Two qubits with YY coupling, and one mode with transverse coupling

With Pauli matrices X, Y, Z and an untruncated oscillator a, in units of a's quantum,
H = 0.25(Z₁ + Z₂) + Y₁Y₂ + a†a + 0.5X₁(a + a†).
Bound the ground energy E from below, by sums of squares and by constraints on the ground state's moments.

Bounds are rounded outwards (lower ones down, upper ones up). Gaps and percentages come from the printed numbers.

H is real and commutes with Z₁Z₂(−1)^(a†a). A Ritz state with up to 6 quanta gives E ≤ −1.21190557, which is S ≈ 0.0939 below the uncoupled level at −1.118. Dropping the square A†A with A = 0.5X₁ + a leaves −0.25 + 0.25(Z₁ + Z₂) + Y₁Y₂, so E ≥ −1.3681, a gap of 1.7 S.

Any other squares A†A may be dropped too, if what remains acts on the qubits alone. Letting A combine a, a† and qubit operators of the same symmetry gives −1.2160, closing 97% of that gap. Further terms in A, the best pair first, with the runners-up in brackets:
Z₁Z₂a and Z₁Z₂a†: −1.21217, 99.8% closed (in their place, the pair with Z₁a would reach about −1.21248 and that with Z₂a −1.21281).

Pruned and rounded, such a certificate is H = R + Σ Qᵢⱼvᵢ†vⱼ, with Q positive semidefinite and given by its lower triangle:
v = (X₁, iY₁, Z₁X₂, iZ₁Y₂, a, a†),
Q = [0.572; −0.131, 0.04; −0.094, 0.018, 0.038; 0.493, −0.117, −0.105, 0.459; 0.348, −0.041, 0.035, 0.15, 0.947; 0.152, −0.041, −0.035, 0.15, 0, 0.053].
Expanding reproduces H's terms with oscillators, here up to adjoints:
X₁a: 0.348 + 0.152 = 0.5
a†a: 0.947 + 0.053 = 1
iY₁a: 0.041 − 0.041 = 0
Z₁X₂a: 0.035 − 0.035 = 0
iZ₁Y₂a: −0.15 + 0.15 = 0
What remains is R = −1.162 − 0.012Z₁ + 0.04Z₂ − 0.036X₁X₂ + 0.014Y₁Y₂, whose lowest eigenvalue gives E ≥ −1.22. This short version closes 95% of the first gap.

Allowing every A that is linear in the oscillator is the same as minimizing ⟨H⟩ over moments of degree 2 with all ⟨A†A⟩ ≥ 0, and gives −1.21190586. An eigenstate also has ⟨[H, O]⟩ = 0.
A ground state has ⟨O†[H, O]⟩ ≥ 0 as well, since O cannot lower its energy. One case limits the fourth moment:
O = a²: ⟨X₁a†²a + 2a†²a²⟩ ≤ 0.

In the table O runs over the products whose commutator fits the degree, and ⟨Oᵢ†[H, Oⱼ]⟩ is a positive matrix.
constraints | moments | lower bound | gap/S | time
degree 2: squares | 27 | −1.21190586 | 3.1e-6 | 20 ms
and [H, O] | 27 | −1.21190564 | 7.5e-7 | 20 ms
and O†[H, O] | 27 | −1.21190558 | 1.1e-7 | 40 ms
degree 4: squares alone | 65 | −1.21190586 | 3.1e-6 | 30 ms
and O†[H, O] for O = a² | 65 | −1.21190559 | 2.1e-7 | 40 ms
and [H, O] | 65 | −1.21190558 | 1.1e-7 | 40 ms
and O†[H, O] | 65 | −1.21190558 | 1.1e-7 | 0.1 s
Squares of degree 4 alone gain nothing, as their quartic terms cannot cancel. The solver's residuals are bounded with the ground state's ‖aᵏψ‖ ≤ 0.5ᵏ, which follows from taking those powers for O. Maximizing ⟨H⟩ under the last row's constraints gives E ≤ −1.2119055 with no trial state.

With ⟨H⟩ held below the Ritz bound, the sixth row encloses these moments of the equal mixture of ground states:
moment | first row's optimum (uncertified) | proved
⟨Z₁⟩ | −0.422 | [−0.4217, −0.4216]
⟨Z₂⟩ | −0.497 | [−0.4967, −0.4966]
⟨Y₁Y₂⟩ | −0.831 | [−0.8306, −0.8305]
⟨X₁a⟩ | −0.201 | [−0.2012, −0.2011]
⟨a²⟩ | 0.101 | [0.1005, 0.1006]
⟨a†a⟩ | 0.049 | [0.0493, 0.0494]